Gap at charge neutrality of a Dirac cone in a centred rectangular superlattice with plane group c2mm

In the infinite plane, H = σ·p + U + mσz with p = −i∇ and

U = 0
m = 0.3 − 0.5 C₁
C₁ = cos x cos y

The coordinates are the phases of the reciprocal basis vectors b₁ and b₂, the second anticlockwise of the first, and energies are in units of ħ|b₁| times the cone's velocity. Reciprocal vectors G = (h, j) have integer entries with h + j even, and |G|² = h² + 0.5j². Number the bands in order as …, −1, 1, …, continuing from the bare cones. Bound Δ = min E₁(k) − max E₋₁(k).

Bounds, including those on ‖W‖ and |k| below, are rounded outwards (lower ones down, upper ones up). Percentages and bounds on Δ come from the printed numbers.

Term-by-term estimates bound the two entries of W = U + mσz: −0.2 ≤ 0.3 − 0.5 C₁ ≤ 0.8 and −0.8 ≤ −0.3 + 0.5 C₁ ≤ 0.2. So ‖W‖ ≤ 0.8.

H has no lowest level, so a truncated matrix A gives no bound by itself. In the window |E| < 0.82, and for |k| ≤ 0.750, an omitted wave keeps a margin d = |G| − 0.750 − 0.8 − 0.82. If every d is positive, the omitted block of H − E has an inverse between ±1/d, even while W is being switched on. So by the Schur complement, with N states kept, bands −1 and 1 lie between levels N/2 and N/2 + 1 of A − R and the same levels of A + R, where R = Σ W|p⟩⟨p|W/d over the omitted states. A bound counts only if it falls inside the window. Where a coarse search puts the edges:

states | least d | E₋₁ at Γ, in A | certified | E₁ at Γ, in A | certified
18 | (√5.5 − 0.750) − 1.62 ≈ −0.02 | −0.2770 | no bound | 0.2770 | no bound
46 | (√12 − 0.750) − 1.62 ≈ 1.09 | −0.27722 | [−0.27722, −0.27721] | 0.27722 | [0.27721, 0.27722]

In A, E₋₁ is too high with 18 states, and E₁ is too low with 18 states. The lattice's symmetries, with the spin turned to match and time reversed for each reflection, leave 1/4 of the zone, a quadrilateral with corners Γ = (0, 0), (0, 1), (3/4, 0) and (1/4, 1).

k | bare cones | E₋₁ | E₁
Γ | 0, 0 | [−0.278, −0.277] | [0.277, 0.278]
(1/2, 1/2) | −0.61, 0.61 | [−0.559, −0.558] | [0.558, 0.559]
(0, 1) | −0.71, 0.71 | [−0.706, −0.705] | [0.705, 0.706]
(3/4, 0) | −0.75, 0.75 | [−0.671, −0.670] | [0.670, 0.671]

A is affine in k. On a triangle, the top Ritz value of A + R in the centre's states up to band −1 is convex, and so greatest at a corner. Six triangles give E₋₁ ≤ −0.171:

corners | top Ritz value there
Γ, (0, 1), (1/8, 1/2) | −0.171, −0.672, −0.446
Γ, (3/8, 0), (1/2, 1/2) | −0.186, −0.421, −0.528
Γ, (1/2, 1/2), (1/8, 1/2) | −0.185, −0.528, −0.431
(1/8, 1/2), (0, 1), (1/4, 1) | −0.439, −0.694, −0.660
(1/8, 1/2), (1/2, 1/2), (1/4, 1) | −0.439, −0.518, −0.644
(3/8, 0), (3/4, 0), (1/2, 1/2) | −0.428, −0.645, −0.518

For E₁, add to A − R a large multiple of the projector on the centre's states up to band −1. By its rank, the least eigenvalue is still at most the level that bounds E₁. That is concave, and so least at a corner. Six triangles give E₁ ≥ 0.170:

corners | least eigenvalue there
Γ, (0, 1), (1/8, 1/2) | 0.170, 0.671, 0.446
Γ, (3/8, 0), (1/2, 1/2) | 0.185, 0.421, 0.527
Γ, (1/2, 1/2), (1/8, 1/2) | 0.184, 0.527, 0.431
(1/8, 1/2), (0, 1), (1/4, 1) | 0.439, 0.693, 0.660
(1/8, 1/2), (1/2, 1/2), (1/4, 1) | 0.438, 0.518, 0.643
(3/8, 0), (3/4, 0), (1/2, 1/2) | 0.427, 0.644, 0.518

Conversely, E₋₁ ≥ −0.2772167 at Γ and E₁ ≤ 0.2772167 there too, so Δ ≤ 0.5544334. The slack is the distance to that, as a share of its size. Now bisect the worst cell repeatedly, each half keeping its parent's bound if that is better.

triangles | max E₋₁ ≤ | min E₁ ≥ | Δ ≥ | slack | time
6 + 6 | −0.171 | 0.170 | 0.341 | 38% | 48 ms
24 + 24 | −0.2738 | 0.2738 | 0.5476 | 1.2% | 0.2 s
100 + 100 | −0.2772141 | 0.2772141 | 0.5544282 | 0.00094% | 1.0 s

So 0.5544282 ≤ Δ ≤ 0.5544334. Discarding the cells whose bounds rule them out puts the maximum within 0.003 of Γ and the minimum within 0.003 of Γ, up to symmetry.